Sharing the kinetic energy among the terms of the potential −0.25/√r + r

In the continuum in three dimensions, H = −∇² + V(r) (ħ = 1, mass ½), with V(r) = −0.25/√r + r. Bound the lowest level E for ℓ = 0, ℓ = 4 and ℓ = 6 by splitting H into two one-term problems. Errors, in brackets, are relative to the kinetic energy.

Bounds are rounded outwards (lower ones down, upper ones up), and the scaled levels ε are rounded down. Errors come from the printed numbers.

Give each term a share x of T = −∇². The lowest level of a sum is at least the sum of the lowest levels, which by scaling are 0.25^(4/3) ε/x^(1/3) for −0.25/√r and x^(1/3) ε for r. Each ε is the level for coefficients of unit size. It depends on λ, where the centrifugal term is (λ² − ¼)/r². Validated node counts bound ε from below. The best shares make ⟨T⟩ equal in the pieces' own ground states. Next, λ²/r² can have its own shares y, so that a piece's kinetic part is proportional to x(−d²/dr² − 1/(4r²)) + yλ²/r², and its own λ is λ√(y/x). The best y make the pieces agree on ⟨1/r²⟩ too. Moments are uncertified, as is a piece's slack, which is its energy in the true state minus its lowest level. Errors are measured from the middle of the true level's interval.

For ℓ = 0, λ = 0.5, and the true level has 2.117392 < E < 2.117393, ⟨T⟩ ≈ 0.817 and ⟨1/r²⟩ ≈ 1.20. With ε = −0.438042 and 2.3381, equal shares give −0.0869 + 1.8558, or E ≥ 1.768 (43%), and ⟨T⟩ ≈ 0.0579 and 1.24. Shares 0.0687 and 0.9313 give −0.16844 + 2.28328, or E ≥ 2.1148 (0.32%), with ⟨T⟩ ≈ 0.817 and 0.817, and ⟨1/r²⟩ ≈ 1.45 and 1.18. With both kinds of share:
term | x | y | own λ | ε | level | ⟨1/r²⟩ | share of slack
−0.25/√r | 0.051 | 0.0979 | 0.69275 | −0.394271 | −0.16744 | 1.20 | 94%
r | 0.949 | 0.9021 | 0.48749 | 2.32401 | 2.28381 | 1.20 | 6%
This sums to E ≥ 2.1163 (0.13%), so y removes 58% of the error. The radial function exp(−½(r/b)²) has ⟨H⟩ ≈ 1.5/b² − 0.255691/√b + 1.12838b. At b = 1.35 that is 0.82305 − 0.22006 + 1.52331, so E ≤ 2.1263 (1.1%). The radial function exp(−½(r/b)^1.7) has ⟨H⟩ ≈ 1.109878/b² − 0.240013/√b + 1.306549b. At b = 1.17 that is 0.810781 − 0.221892 + 1.528662, so E ≤ 2.11756 (0.021%).

For ℓ = 4, λ = 4.5, and the true level has 5.6643494 < E < 5.6643495, ⟨T⟩ ≈ 1.95 and ⟨1/r²⟩ ≈ 0.0809. With ε = −0.159171 and 5.79442, equal shares give −0.032 + 4.599, or E ≥ 4.56 (57%), and ⟨T⟩ ≈ 0.0211 and 3.07. Shares 0.0167 and 0.9833 give −0.098072 + 5.761983, or E ≥ 5.66391 (0.023%), with ⟨T⟩ ≈ 1.96 and 1.95, and ⟨1/r²⟩ ≈ 0.0850 and 0.0808. With both kinds of share:
term | x | y | own λ | ε | level | ⟨1/r²⟩
−0.25/√r | 0.0091 | 0.0181 | 6.3465 | −0.129609 | −0.0977705 | 0.0811
r | 0.9909 | 0.9819 | 4.4795 | 5.77968 | 5.7620949 | 0.0809
This sums to E ≥ 5.664324 (0.0013%), so y removes 94% of the error. The radial function r⁴ exp(−½(r/b)^1.7) has ⟨H⟩ ≈ 3.325681/b² − 0.148848/√b + 2.944027b. At b = 1.3 that is 1.967859 − 0.130548 + 3.827235, so E ≤ 5.66455 (0.010%).

For ℓ = 6, λ = 6.5, and the true level has 7.0395841 < E < 7.0395842, ⟨T⟩ ≈ 2.40 and ⟨1/r²⟩ ≈ 0.0502. With ε = −0.127737 and 7.1559, equal shares give −0.025 + 5.680, or E ≥ 5.65 (58%), and ⟨T⟩ ≈ 0.0169 and 3.79. Shares 0.0121 and 0.9879 give −0.087628 + 7.126921, or E ≥ 7.03929 (0.012%), with ⟨T⟩ ≈ 2.41 and 2.40, and ⟨1/r²⟩ ≈ 0.0522 and 0.0502. With both kinds of share:
term | x | y | own λ | ε | level | ⟨1/r²⟩
−0.25/√r | 0.0065 | 0.0129 | 9.1570 | −0.103381 | −0.0872415 | 0.0500
r | 0.9935 | 0.9871 | 6.4790 | 7.14232 | 7.1268113 | 0.0502
This sums to E ≥ 7.039569 (0.00063%), so y removes 95% of the error. The radial function r⁶ exp(−½(r/b)^1.7) has ⟨H⟩ ≈ 4.305963/b² − 0.13473/√b + 3.550767b. At b = 1.34 that is 2.398064 − 0.116389 + 4.758028, so E ≤ 7.03971 (0.0052%).